Superlattice of three kinds of layer, with ε₁, ε₂, ε₃, ε₄, ε₅, ε₆ and ε₇

An infinite stack has layers of kinds A, B and C. A bracket is 1 if the layers that end at i match it, forwards or backwards, and 0 otherwise, where a dot matches any layer. The energy is the sum over i of w = ε₁[B] + ε₂[C] + ε₃[AB] + ε₄[AC] + ε₅[BC] + ε₆[A.A] + ε₇[A.C]. Bound the least energy per layer, E₀, over all sequences, for (ε₁, ε₂, ε₃, ε₄, ε₅, ε₆, ε₇) = (3, 8, 4, 4, −3, 7, −3), (1, 2, 1, −2, 2, 2, −1) and (4, 4, 1, 1, 4, 4, 2).

A sequence is a walk v → v′ on 9 states, the last two symbols, and w(x) is the cost of appending x. For any function u, u(v′) − u(v) telescopes, so E₀ ≥ min [w + u(v′) − u(v)] over all steps. Any cycle's mean cost is an upper bound, and the best u reaches the minimum mean cycle.

For (3, 8, 4, 4, −3, 7, −3), no step is cheaper than appending A to CA, so E₀ ≥ −3. Howard's policy iteration chooses one step p from each state, at first the cheapest. It keeps the best cycle, reroutes the states that miss it, and solves u(v) = w − (cycle mean) + u(v′) along p. The next round takes the steps of least w + u(v′). The table gives each round's p, after rerouting, and its u.

v | w(A) | w(B) | w(C) | p₁ | u₁ | p₂ | u₂ | p₃ | u₃
AA | 7 | 7 | 9 | C | 3 | C | 0 | B | 0
AB | 11 | 3 | 2 | B | 0 | C | −7 | C | −5
AC | 11 | 0 | 5 | B | −3 | B | −13/2 | B | −5
BA | 0 | 7 | 12 | A | 0 | A | −5/2 | A | −2
BB | 4 | 3 | 5 | B | 0 | C | −4 | C | −2
BC | 4 | 0 | 8 | B | −3 | B | −13/2 | B | −5
CA | −3 | 7 | 12 | A | −3 | A | −11/2 | A | −5
CB | 1 | 3 | 5 | B | 0 | A | −4 | A | −3
CC | 1 | 0 | 8 | B | −3 | A | −7 | A | −6

Gaps are relative to the full range of the energy per layer, from the minimum to the maximum mean cycle, 19/2.
Round 1: repeating (B) gives E₀ ≤ 3. The worst step, AB → BC, gives E₀ ≥ 2 − 3 = −1, a gap of 42%.
Round 2: repeating (CBAA) gives E₀ ≤ 5/2. The worst step, AA → AB, gives E₀ ≥ 7 − 7 = 0, a gap of 26%.
Round 3: repeating (BCBAA) gives E₀ ≤ 2. Take u = u₃. Then no excess Δ = w + u(v′) − u(v) − 2 is negative:

v | u | Δ(A) | Δ(B) | Δ(C)
AA | 0 | 5 | 0 | 2
AB | −5 | 12 | 4 | 0
AC | −5 | 9 | 0 | 2
BA | −2 | 0 | 2 | 7
BB | −2 | 2 | 1 | 0
BC | −5 | 2 | 0 | 5
CA | −5 | 0 | 5 | 10
CB | −3 | 0 | 2 | 1
CC | −6 | 0 | 1 | 6

Δ vanishes along CB → BA → AA → AB → BC → CB, which repeats (AABCB), so E₀ = (2ε₁ + ε₂ + 2ε₃ + 2ε₅ + 2ε₇)/5 = 2. No other cycle ties. A cheapest fault, …(AABCB) CB (AABCB)…, pays 1 on CB → BC. Now vary ε₄ alone. As E₀ is concave, certificates at the crossings and limits (not shown) prove the whole table.

a ground state | E₀ | range
(AC) | (15 + 2ε₄)/2 | ε₄ ≤ −27/2
(AAC) | (9 + 2ε₄)/3 | −27/2 ≤ ε₄ ≤ −12
(AACC) | (2 + ε₄)/2 | −12 ≤ ε₄ ≤ 2
(AABCB) | 2 | ε₄ ≥ 2

For (1, 2, 1, −2, 2, 2, −1), no step is cheaper than appending A to CC, so E₀ ≥ −2 − 1 = −3.

v | w(A) | w(B) | w(C) | p₁ | u₁ | p₂ | u₂
AA | 2 | 2 | −1 | C | 0 | C | 0
AB | 3 | 1 | 3 | B | 4 | C | 3
AC | 0 | 3 | 1 | A | 1/3 | C | 0
BA | 0 | 2 | 0 | A | 2/3 | A | 1
BB | 1 | 1 | 4 | A | 7/3 | A | 3
BC | −2 | 3 | 2 | A | −5/3 | A | −1
CA | −1 | 2 | 0 | A | −1/3 | A | 0
CB | 0 | 1 | 4 | A | 4/3 | A | 2
CC | −3 | 3 | 2 | A | −8/3 | A | −2

Gaps are relative to the full range, 9/2.
Round 1: repeating (CAA) gives E₀ ≤ −2/3. The worst step, AB → BC, gives E₀ ≥ 3 − 5/3 − 4 = −8/3, a gap of 44%.
Round 2: repeating (CCAA) gives E₀ ≤ −1. Take u = u₂. Then no excess Δ = w + u(v′) − u(v) + 1 is negative:

v | u | Δ(A) | Δ(B) | Δ(C)
AA | 0 | 3 | 6 | 0
AB | 3 | 2 | 2 | 0
AC | 0 | 1 | 6 | 0
BA | 1 | 0 | 5 | 0
BB | 3 | 0 | 2 | 1
BC | −1 | 0 | 7 | 2
CA | 0 | 0 | 6 | 1
CB | 2 | 0 | 3 | 2
CC | −2 | 0 | 8 | 3

Δ vanishes along CC → CA → AA → AC → CC, which repeats (AACC), so E₀ = (ε₂ + ε₄ + 2ε₇)/2 = −1. No other cycle ties. A cheapest fault, …(AACC) ACC (AACC)…, pays 1 on CA → AC. Now vary ε₂ alone.

a ground state | E₀ | range
(C) | ε₂ | ε₂ ≤ −6
(ACC) | (2ε₂ − 6)/3 | −6 ≤ ε₂ ≤ 0
(AACC) | (ε₂ − 4)/2 | 0 ≤ ε₂ ≤ 4
(AAC) | (ε₂ − 4)/3 | 4 ≤ ε₂ ≤ 7
(B) | 1 | ε₂ ≥ 7

For (4, 4, 1, 1, 4, 4, 2), no step is cheaper than appending A to BA, so E₀ ≥ 0.

v | w(A) | w(B) | w(C) | p₁ | u₁ | p₂ | u₂ | p₃ | u₃
AA | 4 | 5 | 7 | A | 0 | B | 5/3 | B | 0
AB | 5 | 4 | 10 | B | −7 | B | 0 | B | −5/2
AC | 5 | 8 | 6 | A | −1 | A | 10/3 | A | 2
BA | 0 | 5 | 5 | A | −4 | B | 5/3 | A | −5/2
BB | 1 | 4 | 8 | A | −7 | A | −2/3 | A | −4
BC | 1 | 8 | 4 | A | −5 | A | −2/3 | A | −2
CA | 2 | 5 | 5 | A | −2 | B | 5/3 | A | −1/2
CB | 3 | 4 | 8 | A | −5 | B | 0 | B | −5/2
CC | 3 | 8 | 4 | A | −3 | A | 4/3 | A | 0

Gaps are relative to the full range, 11/2.
Round 1: repeating (A) gives E₀ ≤ 4. The worst step, AA → AB, gives E₀ ≥ 5 − 7 = −2, a gap of 109%.
Round 2: repeating (BAB) gives E₀ ≤ 10/3. The worst step, BA → AA, gives E₀ ≥ 5/3 − 5/3 = 0, a gap of 61%.
Round 3: repeating (BBAA) gives E₀ ≤ 5/2. Take u = u₃. Then no excess Δ = w + u(v′) − u(v) − 5/2 is negative:

v | u | Δ(A) | Δ(B) | Δ(C)
AA | 0 | 3/2 | 0 | 13/2
AB | −5/2 | 5/2 | 0 | 8
AC | 2 | 0 | 1 | 3/2
BA | −5/2 | 0 | 5/2 | 7
BB | −4 | 0 | 3/2 | 15/2
BC | −2 | 0 | 5 | 7/2
CA | −1/2 | 0 | 1/2 | 5
CB | −5/2 | 1/2 | 0 | 6
CC | 0 | 0 | 3 | 3/2

Δ vanishes along BB → BA → AA → AB → BB, which repeats (AABB), so E₀ = (ε₁ + ε₃)/2 = 5/2. No other cycle ties. A cheapest fault, …(AABB) B (AABB)…, pays 3/2 on BB → BB. Now vary ε₃ alone.

a ground state | E₀ | range
(AB) | 4 + ε₃ | ε₃ ≤ −4
(AABB) | (4 + ε₃)/2 | −4 ≤ ε₃ ≤ 4
(A) | 4 | ε₃ ≥ 4